Eight spins with all-to-all anisotropic exchange: bounds from sums of squares

Eight spins ½ in a fully symmetric state have ferromagnetic couplings along x and ferromagnetic ones along y, in a field (8, 0, 12). On the 9 states of S = 4, with [S_x, S_y] = iS_z,
H = −S_x² − 2 S_y² − 8 S_x − 12 S_z.
Bound the lowest eigenvalue E.

Bounds are rounded outwards (lower ones down, upper ones up). Gaps and percentages come from the printed numbers, unless stated otherwise.

A coherent state along the unit vector n has ⟨S_x²⟩ = 14 n_x² + 2, so ⟨H⟩ = −14 n_x² − 28 n_y² − 32 n_x − 48 n_z − 6. At n = (√0.5511, 0, 0.67), E ≤ −69.630. At the unrounded minimum the curvatures of ⟨H⟩/S are 3.8209 and 14.647, so harmonic fluctuations would lower its −69.6316 by (√14.647 − √3.8209)²/4, to −70.5081 (uncertified). With m the projection on the unrounded best n, the states m = 3 and 2 lie 9.23 and 19.8 above m = 4, and |⟨4|H|2⟩| ≈ 4.09. Mixing m ≥ 2 gives E ≤ −70.4560 and m ≥ 0 gives E ≤ −70.5106.

Berezin–Lieb. H is an integral over coherent-state projectors, which resolve the identity, of a function found by S_x → 5 n_x and S_x² → 5·5.5 n_x² − 2.5. So E is at least that function's minimum on the sphere. The function is −27.5 n_x² − 55 n_y² − 40 n_x − 60 n_z + 7.5. Adding 55 (n² − 1) and completing squares, E ≥ 7.5 − 55 − 20²/27.5 − 30²/55 ≥ −78.410.

Real squares. Adding 2.15 times the Casimir S_x² + S_y² + S_z² = 20 gives H + 43 = 1.15 S_x² + 0.15 S_y² + 2.15 S_z² − 8 S_x − 12 S_z. Completing each square, E ≥ −43 − 4²/1.15 − 6²/2.15 ≥ −73.658. Equality would need the sharp values S_x ≈ 3.48, S_y = 0 and S_z ≈ 2.79, against ΔS_y ΔS_z ≥ |⟨S_x⟩|/2 ≈ 1.74.

Complex squares are positive too, and bring in the commutators:
A = 1.292 S_x + 0.34 iS_y − 3.66, A†A = 1.669264 S_x² + 0.1156 S_y² − 9.45744 S_x − 0.43928 S_z + 13.3956,
B = 2.292 S_z − 0.68 iS_y − 5.83, B†B = 0.4624 S_y² + 5.253264 S_z² − 1.55856 S_x − 26.72472 S_z + 33.9889.
With 2.292 times the Casimir,
H + 45.84 = 1.292 S_x² + 0.292 S_y² + 2.292 S_z² − 8 S_x − 12 S_z = A†A/1.292 + B†B/2.292 + r S_y² − 3.66²/1.292 − 5.83²/2.292,
where r = 0.292 − 0.34²/1.292 − 0.68²/2.292 ≈ 0.00078 > 0. So E ≥ −45.84 − 3.66²/1.292 − 5.83²/2.292 ≥ −71.038.

Diagonalization gives E ≤ −70.513790, which is about 0.882 below the best coherent state's −69.6316. Gaps are shares of that 0.882. The ground state's unrounded moments give ⟨A†A/1.292⟩ ≈ 0.27, ⟨B†B/2.292⟩ ≈ 0.25 and ⟨r S_y²⟩ ≈ 0.0027. The harmonic estimate is too high by 0.65%. The best sums of squares of polynomials of degree d in the spin give these bounds, beside the (uncertified) moments of their dual solutions. Each row has its own certificate, which isn't printed, so d = 1 can beat the rounded squares above.
d | operators | E ≥ | gap | ⟨S_x²⟩ | ⟨S_y²⟩ | ⟨S_z²⟩ | ⟨S_x⟩ | ⟨S_z⟩ | time
1 | 4 | −71.033668 | 59% | 8.35 | 4.77 | 6.88 | 2.83 | 2.54 | 20 ms
2 | 9 | −70.513806 | 0.0018% | 9.15 | 3.43 | 7.42 | 2.92 | 2.60 | 70 ms
exact | – | −70.513791 | – | 9.15 | 3.43 | 7.42 | 2.92 | 2.60 | –

For other spins, with the linear terms multiplied by S/4, the energy, that scale and each method's gap are below. The row S = 4 uses the figures above, and the others unrounded ones.
S | E ≤ | scale | Berezin–Lieb | real squares | d = 1 | d = 2
2 | −18.957 | 0.314 | 1537% | 491% | 133% | ≤0.01%
4 | −70.513 | 0.882 | 895% | 356% | 59% | 0.0018%
8 | −270.865 | 2.12 | 717% | 297% | 29% | ≤0.01%
16 | −1060.227 | 4.70 | 643% | 266% | 15% | ≤0.01%